Ground-state phase diagram of the 3-state Potts model on the honeycomb lattice

The infinite honeycomb lattice consists of the integer points (x, y) with x − y not divisible by 3, with metric R² = x² + xy + y². Each site has one of 3 colours s, and H = Σ J δ(sᵢ, sⱼ), counting each pair once, with couplings labelled by symmetry class.

class | R² | example | pairs per site
1 | 1 | (1,0) to (0,1) | 3/2
2 | 3 | (2,0) to (0,1) | 3
5 | 9 | (−2,0) to (1,0) | 3

Bound the ground-state energy per site, E₀, for all real J₁, J₂ and J₅.

With spatial averages P = ⟨δ(sᵢ, sⱼ)⟩, the energy per site is E = (3/2)J₁P₁ + 3J₂P₂ + 3J₅P₅. An inequality that holds in every state of a small cluster can be averaged over all the cluster's symmetry images. That makes it a linear constraint on these moments in any configuration, periodic or not. Below, a, b, c, … are the values on a cluster's sites, in order, and brackets give the classes of their pairs.

On the triangle a (1,0), b (2,0), c (0,1) [ab, ac in class 1; bc in 2], weights −1, 1, 1 give ⟨Σ N²⟩ = 3 − 4P₁ + 2P₂ ≥ 1, or L₁ = 1 − 2P₁ + P₂ ≥ 0. Here N is the total weight of the sites of one colour, and 3 integers with a given sum have the least Σ N² when as equal as possible.
On the triangle a (−1,0), b (2,0), c (0,1) [ac, bc in 2; ab in 5], weights 1, 1, −1 give ⟨Σ N²⟩ = 3 − 4P₂ + 2P₅ ≥ 1, or L₂ = 1 − 2P₂ + P₅ ≥ 0.
On the centred triangle a (−1,0), b (2,0), c (0,1), d (−1,3) [ac, bc, cd in 2; ab, ad, bd in 5], unit weights give ⟨Σ N²⟩ = 4 + 6P₂ + 6P₅ ≥ 4+1+1, or L₃ = −1 + 3P₂ + 3P₅ ≥ 0.
On the rhombus a (1,−1), b (−1,0), c (2,0), d (0,1) [ab, ac, ad, bd, cd in 2; bc in 5], unit weights give ⟨Σ N²⟩ = 4 + 10P₂ + 2P₅ ≥ 4+1+1, or L₄ = −1 + 5P₂ + P₅ ≥ 0.
On the centred triangle a (1,−1), b (1,0), c (2,0), d (0,1) [ab, bc, bd in 1; ac, ad, cd in 2], unit weights give ⟨Σ N²⟩ = 4 + 6P₁ + 6P₂ ≥ 4+1+1, or L₅ = −1 + 3P₁ + 3P₂ ≥ 0.
On the sites of L₅, weights 1, −1, 1, 1 give ⟨Σ N²⟩ = 4 − 6P₁ + 6P₂ ≥ 1+1, or L₆ = 1 − 3P₁ + 3P₂ ≥ 0.
On the sites of L₃, weights 1, 1, −1, 1 give ⟨Σ N²⟩ = 4 − 6P₂ + 6P₅ ≥ 1+1, or L₇ = 1 − 3P₂ + 3P₅ ≥ 0.
On a (1,0), b (2,0), c (−1,1), d (0,1), e (2,1), f (0,2), with [ab] for δ(a, b), add these lines, whose means follow the arrows:
  −([ab] + [ad] + [be] + [df]) − 2[cd] → −6P₁
  [ac] + [af] + [bd] + [cf] → 4P₂
  −2[ce] → −2P₅
  [de] − [bf] → 0, in a further class 3, with R² = 4
Over 3⁶ states the least sum is −4, so L₈ = 2 − 3P₁ + 2P₂ − P₅ ≥ 0.
On a cluster of 10 sites, optimized weights (not listed), checked on all 3¹⁰ states, give L₉ = −1 + 36P₁ + 12P₂ − 7P₅ ≥ 0.
On a (0,−2), b (2,−2), c (0,−1), d (1,−1), e (−2,0), f (−1,0), g (1,0), k (2,0), l (−1,1), m (0,1), o (−2,2), p (0,2), add:
  8([cd] + [cf] + [dg] + [fl] + [gm] + [lm]) + 7([ac] + [bd] + [ef] + [gk] + [lo] + [mp]) → 90P₁
  4([ad] + [af] + [bc] + [bg] + [ce] + [dk] + [el] + [fo] + [gp] + [km] + [lp] + [mo]) + 2([cg] + [cl] + [df] + [dm] + [fm] + [gl]) → 60P₂
  −3([am] + [bl] + [cp] + [do] + [eg] + [fk]) → −18P₅
  2([ab] + [ae] + [bk] + [eo] + [kp] + [op]) − 4([cm] + [dl] + [fg]) → 0, in class 3
Over 3¹² states the least sum is 12, so L₁₀ = −2 + 15P₁ + 10P₂ − 3P₅ ≥ 0.
On the sites of L₁₀, add:
  17([cd] + [cf] + [dg] + [fl] + [gm] + [lm]) + 16([ac] + [bd] + [ef] + [gk] + [lo] + [mp]) → 198P₁
  8([ad] + [af] + [bc] + [bg] + [ce] + [dk] + [el] + [fo] + [gp] + [km] + [lp] + [mo]) → 96P₂
  −6([am] + [bl] + [cp] + [do] + [eg] + [fk]) → −36P₅
  5([ab] + [ae] + [bk] + [eo] + [kp] + [op]) − 10([cm] + [dl] + [fg]) → 0, in class 3
Over 3¹² states the least sum is 18, so L₁₁ = −3 + 33P₁ + 16P₂ − 6P₅ ≥ 0.
On a cluster of 12 sites, optimized weights (not listed), checked on all 3¹² states, give L₁₂ = −4 + 33P₁ + 19P₂ − 6P₅ ≥ 0.

These, with the obvious P₁ ≥ 0 and 1 − P₅ ≥ 0, enclose a polytope with 15 vertices. As E is linear, its least value at a vertex bounds E₀ from below.

vertex | k with Lₖ = 0 | P₁ | P₂ | P₅ | E
I | 1, 2, 8 | 1 | 1 | 1 | (3J₁ + 6J₂ + 6J₅)/2
II | 2 | 0 | 1 | 1 | 3J₂ + 3J₅
III | 1, 3, 6, 7 | 2/3 | 1/3 | 0 | J₁ + J₂
IV | 4, 5, 6, 8, 10 | 1/3 | 0 | 1 | (J₁ + 6J₅)/2
V | 9, 10, 11, 12 | 1/9 | 1/3 | 1 | (J₁ + 6J₂ + 18J₅)/6
VI | 9 | 0 | 2/3 | 1 | 2J₂ + 3J₅
VII | 3, 5, 7 | 0 | 1/3 | 0 | J₂
VIII | 1, 2, 7 | 5/6 | 2/3 | 1/3 | (5J₁ + 8J₂ + 4J₅)/4
IX | 1, 6, 8 | 2/3 | 1/3 | 2/3 | J₁ + J₂ + 2J₅
X | 3, 4, 6 | 1/2 | 1/6 | 1/6 | (3J₁ + 2J₂ + 2J₅)/4
XI | 3, 4, 5 | 1/6 | 1/6 | 1/6 | (J₁ + 2J₂ + 2J₅)/4
XII | 2, 7 | 0 | 2/3 | 1/3 | 2J₂ + J₅
XIII | 5, 10, 12 | 1/12 | 1/4 | 7/12 | (J₁ + 6J₂ + 14J₅)/8
XIV | 9, 11 | 0 | 3/8 | 1/2 | (9J₂ + 12J₅)/8
XV | 5, 11, 12 | 0 | 1/3 | 7/18 | (6J₂ + 7J₅)/6

Periodic structures realize these:
I: colour 1 everywhere.
II: colour 1 where x − y ≡ 2 mod 3; otherwise colour 2 (2-site cell).
III: colour 1 where x − y ≡ 1, 2 mod 9; colour 2 for 7, 8; otherwise colour 3 (6-site cell).
IV: colour 1 at (0,1), (2,1); colour 2 at (1,0), (1,2); otherwise colour 3, with periods (3,0), (0,3) (6-site √3×√3 cell).
V: colour 1 at (0,1), (1,2); colour 2 at (1,0), (0,2); otherwise colour 3, with periods (3,0), (0,3) (6-site √3×√3 cell).
VI: colour 1 at (1,0); colour 2 at (2,1), (0,2); otherwise colour 3, with periods (3,0), (0,3) (6-site √3×√3 cell).
VII: colour 1 where x − y ≡ 1, 5 mod 9; colour 2 for 2, 7; otherwise colour 3 (6-site cell).
VIII: colour 1 where x − y ≡ 1, 2, 4, 5 mod 12; otherwise colour 2 (8-site cell).
IX: colour 1 where y ≡ 0, 1 mod 4; otherwise colour 2 (8-site cell).
X: colour 1 at (1,0), (0,1); colour 2 at (2,0), (1,3); otherwise colour 3, with periods (2,2), (−2,4) (8-site 2×2 cell).
XI: colour 1 at (0,1), (2,1); colour 2 at (2,0), (0,2), (1,2); otherwise colour 3, with periods (2,2), (−2,4) (8-site 2×2 cell).
XII: colour 1 where x − y ≡ 1, 4, 11, 14 mod 18; colour 2 for 2, 7, 10, 17; otherwise colour 3 (12-site cell).

No structure was found for XIII, XIV or XV, so the bounds do not meet everywhere. At J₁ = 70, J₂ = 19, J₅ = −6, for example, XV and V give 12 ≤ E₀ ≤ 38/3, a gap of 0.51% of the range of the realized vertices' energies, 38/3 to 144. A realized vertex is a ground state wherever no adjacent vertex (in brackets) is lower, for example:
VI: J₂ ≥ 0 (II), J₁ ≥ 6J₂ (V), 7J₂ + 12J₅ ≤ 0 (XIV).
VII: J₁ ≥ 0 (III), J₁ + 2J₅ ≥ 2J₂ (XI), J₂ + J₅ ≥ 0 (XII), J₅ ≥ 0 (XV).
VIII: J₁ + 4J₂ + 8J₅ ≥ 0 (I), J₁ + 4J₂ + 4J₅ ≤ 0 (III), J₁ ≤ 0 (XII).
IX: J₁ + 4J₂ + 2J₅ ≥ 0 (I), J₅ ≤ 0 (III), 2J₅ ≥ J₁ + 2J₂ (IV).
X: J₁ + 2J₂ ≥ 2J₅ (III), 10J₅ ≥ J₁ + 2J₂ (IV), J₁ ≤ 0 (XI).
XI: J₁ + 10J₅ ≥ 2J₂ (IV), 2J₂ ≥ J₁ + 2J₅ (VII), J₁ ≥ 0 (X).
XII: J₂ + 2J₅ ≥ 0 (II), J₂ + J₅ ≤ 0 (VII), J₁ ≥ 0 (VIII).

The last table starts from the box in which each moment has its own range, and admits the Lₖ by cluster size. It counts the region's vertices and those that a structure realizes. The searches whose results were kept took 2 s.

inequalities | vertices | realized | relative volume
none | 8 | 2 | 2.60
up to 3 sites | 8 | 2 | 1.35
up to 4 sites | 11 | 9 | 1.03
up to 6 sites | 11 | 10 | 1.02
up to 10 sites | 13 | 11 | 1.005
up to 12 sites | 15 | 12 | 1.000